Bounds from closed walks for the Hubbard model on a chain with four-rings, hexagons and six sites per cell at n = 1

Spin-½ electrons move on an infinite one-dimensional lattice with sites A, B, C, D, E and F in each cell. Each cell's bonds, with the far end's cell offset in brackets, are of four types:
  α: A–C, A–F, C–E, E–F
  β: B–D
  γ: C–D, D–F, B–A(1), B–E(1)
  δ: D–B(1)
Coordination numbers are 3 for A, C, E and F, and 4 for B and D.

  H = −Σ_bonds t T_ij + Σ_sites U d_i,

with T_ij = Σ_σ (c†_iσ c_jσ + h.c.), n_i = n_i↑ + n_i↓ and d_i = n_i↑ n_i↓. Here t = 1 and U = 6. There is n = 1 electron per site, and e is the ground-state energy per site. What do closed walks prove about e and ⟨d⟩?

Bounds are rounded outwards (lower ones down, upper ones up). Gaps come from the printed bounds, as does the percentage after “at least”, which is rounded down.

The Langer–Mattis bound. The lattice is bipartite, with A, D and E on one side and B, C and F on the other, so averaging over particle–hole conjugation makes every ⟨n_iσ⟩ = ½. Then b_iσ = (2n_i,−σ − 1)c_iσ has {b, b†} = 1 and ⟨{c, b†}⟩ = 0, so c and b obey Pauli's principle as two orbitals would. Since d = (c†b + b†c)/4 + n_σ/2, H is quadratic in them apart from U/4 per site, and a level ε of the hopping matrix gives the block [[ε, 0.75], [0.75, 0]] for each spin. Filling the negative levels gives
  e ≥ 1.5 − avg √(ε² + 2.25),
where avg is the mean over that matrix's spectrum. The Fermi sea in a staggered magnetic field ±Δ has ⟨d_i⟩ = ¼ − m_i², m_i being its staggered shift of ⟨n_i↑⟩. With |U|m² ≥ 2Δm − Δ²/|U|,
  e ≤ 1.5 + Δ²/6 − avg √(ε² + Δ²).

At wave number k the levels solve ε⁶ − (10 + 2 cos k)ε⁴ + (12 − 8 cos 2k)ε² = 0. Let w count the walks of j steps to each site. Then Σw², averaged over the start, is M_2j = avg ε^2j.
  From A (and likewise C, E and F), by j:
    1: 1 on B(−1), C, F. Σw² = 3.
    2: 3 on A, E; 2 on D; 1 on D(−2), D(−1). Σw² = 24.
    3: 8 on B(−1), C, F; 3 on B; 2 on B(1); 1 on B(−2), C(−2), F(−2), C(−1), F(−1). Σw² = 210.
    4: 24 on A, E; 21 on D; 13 on D(−1); 11 on D(−2); 3 on A(−1), E(−1), A(1), E(1); 2 on A(−2), E(−2), D(1), A(2), E(2); 1 on D(−3). Σw² = 1940.
    5: 72 on B(−1); 69 on C, F; 40 on B; 27 on B(1); 19 on C(−1), F(−1); 18 on B(−2); 15 on C(−2), F(−2); 8 on C(1), F(1); 5 on B(−3); 4 on C(2), F(2); 2 on B(2); 1 on C(−3), F(−3). Σw² = 18722.
    6: 210 on A, E; 205 on D; 150 on D(−1); 120 on D(−2); 56 on A(−1), E(−1), A(1), E(1); 45 on D(1); 35 on A(−2), E(−2), A(2), E(2); 25 on D(−3); 10 on D(2); 5 on D(−4); 2 on A(−3), E(−3), A(3), E(3). Σw² = 187360.
  From B (and likewise D), by j:
    1: 1 on D(−1), D, A(1), E(1). Σw² = 4.
    2: 4 on B; 2 on C(1), F(1); 1 on B(−1), C(−1), F(−1), C, F, B(1). Σw² = 30.
    3: 8 on A(1), E(1); 7 on D(−1), D; 5 on D(1); 3 on A, E; 2 on A(−1), E(−1); 1 on D(−2), A(2), E(2). Σw² = 280.
    4: 30 on B; 21 on C(1), F(1); 14 on B(−1), B(1); 13 on C, F; 11 on C(−1), F(−1); 5 on B(−2), B(2); 2 on C(2), F(2); 1 on C(−2), F(−2). Σw² = 2814.
    5: 72 on A(1), E(1); 70 on D; 66 on D(−1); 61 on D(1); 40 on A, E; 27 on A(−1), E(−1); 21 on D(−2); 18 on A(2), E(2); 9 on D(2); 5 on D(−3), A(3), E(3); 2 on A(−2), E(−2). Σw² = 29256.
    6: 280 on B; 205 on C(1), F(1); 167 on B(−1), B(1); 150 on C, F; 120 on C(−1), F(−1); 80 on B(−2), B(2); 45 on C(2), F(2); 25 on C(−2), F(−2); 10 on C(3), F(3); 9 on B(−3), B(3); 5 on C(−3), F(−3). Σw² = 310540.
So M_2 = (4 × 3 + 2 × 4)/6 = 10/3, M_4 = (4 × 24 + 2 × 30)/6 = 26, M_6 = (4 × 210 + 2 × 280)/6 = 700/3, M_8 = (4 × 1940 + 2 × 2814)/6 = 6694/3, M_10 = 66700/3 and M_12 = 228420.

In x = ε², the square root has negative even derivatives and positive odd ones. So Gauss's quadrature overestimates its mean, and Radau's, with an extra node at x = 0, underestimates it.
  One Gauss node, at M_2: e ≥ 1.5 − √(10/3 + 2.25) ≥ −0.8630.
  One Radau node, at M_4/M_2 = 7.8 with weight M_2²/M_4 = 50/117, and Δ = 2.6: 1.5 + 169/150 − (67/117) × 2.6 − (50/117)√(7.8 + 6.76) gives e ≤ −0.4928.
More nodes are zeros of the orthogonal polynomials P_(j+1) = εP_j − a_j P_(j−1), with a_j = 10/3, 67/15, 687/335, 55555/15343, 201335/62059, ≈3.2831. Numbers marked ≈ are rounded from exact fractions, which the later steps use. An equation with ≈ has rounded coefficients, and the nodes solve the exact one. Each sum is of weight × square root, and its bound is certified from unrounded values.
  Gauss, to M_6: 67x² − 660x + 458 = 0 at 0.75123 and 9.09952; 0.69070 × 1.73241 + 0.30930 × 3.36890 ≈ 2.23858, so e ≥ −0.7386.
  Radau, to M_8, Δ = 2.6: 229x² − 3085x + 8033 = 0 at 3.52761 and 9.94400; 0.46106 × 2.60000 + 0.31574 × 3.20743 + 0.22320 × 4.08705 ≈ 3.12370, so e ≤ −0.4970.
  Gauss, to M_10: 271x³ − 4530x² + 18167x − 6010 = 0 at 0.36296, 5.77793 and 10.57498; 0.58939 × 1.61647 + 0.25491 × 2.83336 + 0.15570 × 3.58120 ≈ 2.23258, so e ≥ −0.7326.
  Radau, to M_12, Δ = 2.6: x³ − 19.999x² + 111.27x − 137.34 ≈ 0 at 1.72084, 7.21274 and 11.06537; 0.38661 × 2.60000 + 0.27336 × 2.91219 + 0.23351 × 3.73801 + 0.10652 × 4.22201 ≈ 3.12385, so e ≤ −0.4971.
Walks of 16 steps give −0.7319 ≤ e ≤ −0.4971, and of 24 or 32 steps give −0.7318 ≤ e ≤ −0.4971, in <0.1 s. By Radau's rule the lower formula is at most −0.7317.

Anderson's bound instead spreads one cell of H − μN over equivalent terms of an operator h on the sites A0 B0 C0 D0 F0 B1, numbered from 1, and takes its lowest level over all particle numbers. Sites are named by position, so B1 is site B of cell 1. The best weights, at μ = 3, round to
  h = −4(T_13 + T_15)/2 − T_24 − 4(T_34 + T_45)/2 − T_46 + 12.15 d_1 + 11.85(d_3 + d_5)/2 + 12 d_4 − 6.07 n_1 − 5.93(n_3 + n_5)/2 − 6 n_4.
With 0, 1, 2, … electrons the lowest levels are about 0.00, −8.86, −16.46, −20.00, −22.32, −22.668, −22.668, −22.668, −22.32, −20.00, −16.47, −8.86, 0.00. The proved minimum gives e ≥ [−22.6681 + 3 × 6]/6 ≥ −0.7781.
Below, U varies, and the best bounds' gap is relative to |upper bound|.
U | Langer–Mattis | cluster | upper bound | gap
1.5 | −1.1392 | −1.3779 | −1.0450 | 9.0%
3 | −0.9690 | −1.1262 | −0.7940 | 22%
6 | −0.7318 | −0.7781 | −0.4971 | 47%
12 | −0.4723 | −0.4539 | −0.2694 | 68%
24 | −0.2644 | −0.2391 | −0.1377 | 74%
The cluster is better at U = 12 and 24. At large U the two formulas tend to −(20/3)/|U| and −(10/3)/|U|.

At U = 6, a matrix-product state of bond dimension 100 improves the upper bound to −0.5639, so at least 28% of the gap between the two 32-step bounds lies on the upper side. Thus −0.7318 ≤ e ≤ −0.5639. The lower bound comes from walks of 32 steps, by a separate certificate that is not shown. Since e is concave in U with slope ⟨d⟩, the chord to U = 12 gives ⟨d⟩ ≥ (−0.4539 + 0.5639)/6 ≥ 0.018, and that to U = 1.5 gives ⟨d⟩ ≤ (−0.5639 + 1.1392)/4.5 ≤ 0.128. Uncertified, the lower formula's slope is 0.063, and the best trial state has 0.068.